When does the tail (r² − 1)²/r¹⁰ outside a hard core first bind in two dimensions, |m| = 1? Pointwise and averaged bounds

Take H = −∇² − g v(r) (ħ = 1, mass ½) in the continuum in two dimensions, with v(r) = (r² − 1)²/r¹⁰ outside a hard core at r = 1, where the wavefunction vanishes. Bound states with |m| = 1 appear at g = g₁, g₂, …. Write the radial function at zero energy as f/r, and bound g₁ by iterating from f₀ = 1. Compare the start 1 − 1/r², and the case of |m| = 2.

Bounds are rounded outwards (lower ones down, upper ones up), and Temple's parameter ρ is rounded down. Errors and gaps come from the printed numbers.

Let h = Gf be the bounded solution of −h″ + h′/r = v f with h(1) = 0. G has a positive kernel and eigenvalues 1/gⱼ, so g₁ lies between the extremes of f/Gf for any positive f (Collatz–Wielandt). Put fₙ₊₁ = Gfₙ.

v f₀ = 1/r⁶ − 2/r⁸ + 1/r¹⁰
f₁ = 1/80 − 1/(24r⁴) + 1/(24r⁶) − 1/(80r⁸)
f₀/f₁ has its minimum 1/(1/80) = 80 at r = ∞, and diverges at r = 1. Indeed f₀ − 80f₁ = z⁴(10 − 10z² + 3z⁴)/3 ≥ 0, with z = 1/r.
v f₁ = 1/(80r⁶) − 1/(40r⁸) − 7/(240r¹⁰) + 1/(8r¹²) − 11/(80r¹⁴) + 1/(15r¹⁶) − 1/(80r¹⁸)
f₂ = 13/115200 − 1/(1920r⁴) + 1/(1920r⁶) + 7/(19200r⁸) − 1/(960r¹⁰) + 11/(13440r¹²) − 1/(3360r¹⁴) + 1/(23040r¹⁶)
f₁/f₂ has its minimum (1/80)/(13/115200) = 1440/13 ≈ 110.77 at r = ∞, and has its maximum, from the slopes, (1/60)/(11/100800) = 1680/11 ≈ 152.73 at r = 1.
v f₂ = 13/(115200r⁶) − 13/(57600r⁸) − 47/(115200r¹⁰) + 1/(640r¹²) − 23/(19200r¹⁴) − 1/(800r¹⁶) + 439/(134400r¹⁸) − 1/(336r²⁰) + 47/(32256r²²) − 31/(80640r²⁴) + 1/(23040r²⁶)
f₃ = 337/359424000 − 13/(2764800r⁴) + 13/(2764800r⁶) + 47/(9216000r⁸) − 1/(76800r¹⁰) + 23/(3225600r¹²) + 1/(179200r¹⁴) − 439/(38707200r¹⁶) + 1/(120960r¹⁸) − 47/(14192640r²⁰) + 31/(42577920r²²) − 1/(14376960r²⁴)
f₂/f₃ has its minimum (13/115200)/(337/359424000) = 40560/337 ≈ 120.36 at r = ∞, and has its maximum, from the slopes, (11/100800)/(211/247104000) = 188760/1477 ≈ 127.80 at r = 1. Then f₄ is found in the same way, but not written out.

G is symmetric, so aᵢ₊ⱼ = ∫₁^∞ v fᵢ fⱼ dr/r depends only on i + j, and each aₖ/aₖ₊₁ is a Rayleigh quotient above g₁.
a₀ = 1/6 − 1/4 + 1/10 = 1/60 ≈ 0.01666667
a₁ = 1/480 − 1/320 − 7/2400 + 1/96 − 11/1120 + 1/240 − 1/1440 = 11/100800 ≈ 0.0001091270, a₀/a₁ = 1680/11 ≈ 152.7273
a₂ = 211/247104000 ≈ 8.538915×10⁻⁷, a₁/a₂ = 188760/1477 ≈ 127.7996
a₃ = 419/61102080000 ≈ 6.857377×10⁻⁹, a₂/a₃ = 573920/4609 ≈ 124.5216
a₄ ≈ 5.534618×10⁻¹¹, a₃/a₄ = 2229080/17991 ≈ 123.8997

Temple's inequality needs a number ρ ≤ g₂. Here Tr G = ∫₁^∞ r v (1 − 1/r²) dr/2 = 1/80 = 0.0125, so g₁ ≤ a₁/a₂ ≤ 127.8 gives g₂ ≥ 1/(1/80 − 1/127.8) ≥ 213. With ρ = 213, g₁ ≥ (ρaₖ₊₁ − aₖ)/(ρaₖ₊₂ − aₖ₊₁) if the numerator is positive, and k = 0 gives about 0.00657738/0.0000727519. The row for fₙ gives the extremes of fₙ₋₁/fₙ, and then Temple's lower and Rayleigh's upper bound from the unrounded moments up to a₂ₙ, each pair with its relative gap.

iterate | least ratio | greatest | gap/g₁ | Temple | Rayleigh | gap/g₁
f₁ | 80 | none | open | 90 | 127.8 | 31%
f₂ | 110 | 153 | 35% | 123.03 | 123.90 | 0.70%
f₃ | 120.3 | 127.8 | 6.1% | 123.702 | 123.7414 | 0.032%
f₄ | 122.92 | 124.53 | 1.3% | 123.7318 | 123.73378 | 0.0016%

A validated node count gives 123.733384 < g₁ < 123.733385, and g₂ ≈ 558.1. Measured from the middle of that interval, the last step divided the least ratio's error by 4.2 and Rayleigh's by 20. Knowing g₂ ≥ 558 would raise Temple's bound at f₂ to 123.722, and cut its error from 0.57% to 0.0092%.

Starting instead from f₀ = 1 − 1/r²:
v f₀ = 1/r⁶ − 3/r⁸ + 3/r¹⁰ − 1/r¹²
f₁ = 1/120 − 1/(24r⁴) + 1/(16r⁶) − 3/(80r⁸) + 1/(120r¹⁰)
f₀/f₁ has an interior minimum just above 112 at r ≈ 2.5, and has its maximum, from the slopes, 2/(1/120) = 240 at r = 1.
v f₁ = 1/(120r⁶) − 1/(60r⁸) − 1/(30r¹⁰) + 7/(48r¹²) − 49/(240r¹⁴) + 7/(48r¹⁶) − 13/(240r¹⁸) + 1/(120r²⁰)
f₂ = 1/14400 − 1/(2880r⁴) + 1/(2880r⁶) + 1/(2400r⁸) − 7/(5760r¹⁰) + 7/(5760r¹²) − 1/(1536r¹⁴) + 13/(69120r¹⁶) − 1/(43200r¹⁸)
f₁/f₂ has its minimum (1/120)/(1/14400) = 120 at r = ∞, and has its maximum, from the slopes, (1/120)/(11/172800) = 1440/11 ≈ 130.91 at r = 1.
a₀ = 1/6 − 1/2 + 3/5 − 1/3 + 1/14 = 1/210 ≈ 0.004761905
a₁ = 1/720 − 1/320 − 1/600 + 43/2880 − 1/40 + 7/320 − 1/90 + 1/320 − 1/2640 = 1/26400 ≈ 0.00003787879, a₀/a₁ = 880/7 ≈ 125.7143
a₂ = 1/3276000 ≈ 3.052503×10⁻⁷, a₁/a₂ = 1365/11 ≈ 124.0909
So a₁/a₂ gives g₁ ≤ 124.10, an error of 0.30% instead of 3.3%, and f₁/f₂ lies between 120.0 and 131.0, a gap of 8.9% instead of 35%.

For |m| = 2, the radial function is f/r², −h″ + 3h′/r = v f with h(1) = 0, and aᵢ₊ⱼ = ∫₁^∞ v fᵢ fⱼ dr/r³. From f₀ = 1:
v f₀ = 1/r⁶ − 2/r⁸ + 1/r¹⁰
f₁ = 1/120 − 1/(32r⁴) + 1/(30r⁶) − 1/(96r⁸)
f₀/f₁ has its minimum 1/(1/120) = 120 at r = ∞, and diverges at r = 1.
v f₁ = 1/(120r⁶) − 1/(60r⁸) − 11/(480r¹⁰) + 23/(240r¹²) − 13/(120r¹⁴) + 13/(240r¹⁶) − 1/(96r¹⁸)
f₂ = 451/9676800 − 1/(3840r⁴) + 1/(3600r⁶) + 11/(46080r⁸) − 23/(33600r¹⁰) + 13/(23040r¹²) − 13/(60480r¹⁴) + 1/(30720r¹⁶)
f₁/f₂ has its minimum (1/120)/(451/9676800) = 80640/451 ≈ 178.80 at r = ∞, and has its maximum, from the slopes, (1/120)/(17/604800) = 5040/17 ≈ 296.47 at r = 1.
a₀ = 1/8 − 1/5 + 1/12 = 1/120 ≈ 0.008333333
a₁ = 1/960 − 1/600 − 11/5760 + 23/3360 − 13/1920 + 13/4320 − 1/1920 = 17/604800 ≈ 0.00002810847, a₀/a₁ = 5040/17 ≈ 296.4706
a₂ = 1837/15095808000 ≈ 1.216894×10⁻⁷, a₁/a₂ = 424320/1837 ≈ 230.9853
a₃ ≈ 5.520245×10⁻¹⁰, a₂/a₃ ≈ 220.4420
a₄ ≈ 2.533415×10⁻¹², a₃/a₄ ≈ 217.8974
Tr G² = 23/967680 ≈ 0.000023768 and g₁ ≤ a₁/a₂ ≤ 231 allow ρ = 445. Temple's quotient at f₂ is about (1.23961×10⁻⁷)/(5.75345×10⁻¹⁰), so the moments give 215.4 ≤ g₁ ≤ 217.90, while f₁/f₂ lies between 178 and 297. These gaps are 1.2% and 55% of the node count's g₁ ≈ 216.9.